Ground-state bootstrap of two coupled Kerr oscillators with one-photon driving

Bosonic modes a and b have, with no cut-off on the number of quanta,
  H = a†²a² − 2a†a + 0.5b†²b² − (b† + b) − (a†²b + b†a²).
Bound its lowest eigenvalue E₀ on both sides.

Bounds, including derived ones, are rounded outwards (lower ones down, upper ones up). Widths and growth factors come from the printed numbers, and keep two significant digits.

Means are taken in a ground state, averaged over a → −a and complex conjugation, so they are real. The equations of motion are
  [a, H] = 2a†a² − 2a†b − 2a
  [b, H] = b†b² − a² − 1
Stationarity, ⟨[O, H]⟩ = 0, gives
  O = b: ⟨b†b²⟩ − ⟨a²⟩ − 1 = 0
  O = a²: 4⟨a†a³⟩ − 4⟨a†ab⟩ − 2⟨a²⟩ − 2⟨b⟩ = 0
  O = b²: 2⟨b†b³⟩ − 2⟨a²b⟩ + ⟨b²⟩ − 2⟨b⟩ = 0
  O = b†a²: 4⟨a†b†a³⟩ − ⟨b†²a²b⟩ + ⟨a†²a²⟩ − 4⟨a†b†ab⟩ − 2⟨b†a²⟩ + ⟨a²⟩ − 2⟨b†b⟩ = 0
No operator lowers the ground energy, so ⟨O†[H, O]⟩ ≥ 0:
  O = a: −2⟨a†²a²⟩ + 2⟨b†a²⟩ + 2⟨a†a⟩ ≥ 0
  O = a†: 2⟨a†²a²⟩ − 2⟨b†a²⟩ + 2⟨a†a⟩ − 2 ≥ 0
  O = b: −⟨b†²b²⟩ + ⟨b†a²⟩ + ⟨b⟩ ≥ 0
  O = b†: ⟨b†²b²⟩ − ⟨b†a²⟩ + 2⟨b†b⟩ − ⟨b⟩ ≥ 0
  O = a†a: 4⟨b†a²⟩ ≥ 0
  O = a†b: 2⟨a†²b†a²b⟩ − ⟨a†b†²ab²⟩ + ⟨a†b†a³⟩ − 2⟨b†²a²b⟩ + 2⟨a†b†ab⟩ − ⟨b†²b²⟩ + ⟨b†a²⟩ + ⟨a†ab⟩ − 2⟨b†b⟩ + ⟨b⟩ ≥ 0

For a short certificate, H equals −8.6 + v†Gv, where the positive pivots of G's Gaussian elimination show that it is a sum of squares:
  v = (a², b†b, a†a, b, b†, 1), G = [0.622, 0, 0, −1, 0, 0; 0, 0.5, 0, 0.237, −0.237, −1.31; 0, 0, 0.378, 0, 0, −1.189; −1, 0.237, 0, 1.945, 0, −1.12; 0, −0.237, 0, 0, 0.175, 0.357; 0, −1.31, −1.189, −1.12, 0.357, 8.425], pivots ≈ 0.62, 0.50, 0.38, 0.22, 0.0066, 0.11
So E₀ ≥ −8.6.

By themselves, squares O†O with O above degree 2 add nothing, since their leading terms can't cancel. They count in the rows that impose both ⟨O†O⟩ ≥ 0 and ⟨O†[H, O]⟩ ≥ 0. The table has the least and greatest ⟨H⟩ that the constraints allow, for all O up to a degree, from exactly checked semidefinite duals. The width between them is relative to 0.758, the best upper bound's gain over the best coherent state, whose energy is about −6.721.

constraints | free moments | lower | upper | width | seconds
squares only | 21 | −7.812 | none | — | 0.02
both, degree 2 | 31 | −7.779 | −2.794 | 6.6 | 0.05
both, degree 3 | 69 | −7.544 | −7.043 | 0.66 | 0.3
both, degree 4 | 127 | −7.479014 | −7.4708 | 0.011 | 4
both, degree 5 | 209 | −7.478984323 | −7.4736 | 0.0071 | 32

A trial state with 30 oscillator states a mode gives E₀ ≤ −7.478984322. With constraints left out at degree 4, each bound's distance from the opposite end of the best interval, [−7.478984323, −7.478984322], grows by the factor in brackets:

restriction | lower | upper
O above degree 2 only annihilates | −7.709 (×7800) | −5.102 (×290)
O above degree 2 has at most one creation operator | −7.4868 (×260) | −7.051 (×52)
no O above degree 2 mixes modes | −7.500 (×710) | −6.446 (×130)
⟨O†[H, O]⟩ ≥ 0 only to degree 3, stationarity kept | −7.47925 (×9.0) | −7.434 (×5.5)
⟨O†O⟩ only to degree 3 | −7.4847 (×190) | −7.451 (×3.4)

With ⟨H⟩ at most the trial state's energy, the constraints bound other means, beside uncertified values.

mean of | certified at degree 4 | an optimum with squares only
a†a | [2.77836, 2.77873] | 2.88
b†b | [2.55715, 2.55724] | 2.56
a†²a² | [6.71657, 6.71742] | 6.50
a†² + a² | [4.77569, 4.77598] | 4.35
a†b†ab | [6.5622, 6.5634] | 6.96

The best coherent state, rounded to a = 1.6 and b = 1.5, gives E₀ ≤ −6.715. The ratio ⟨a†²a²⟩/⟨a†a⟩² is in [0.8698, 0.8703], so the number distribution is narrower than Poisson's. The covariance of a†a and b†b is negative, in [−0.5437, −0.5412].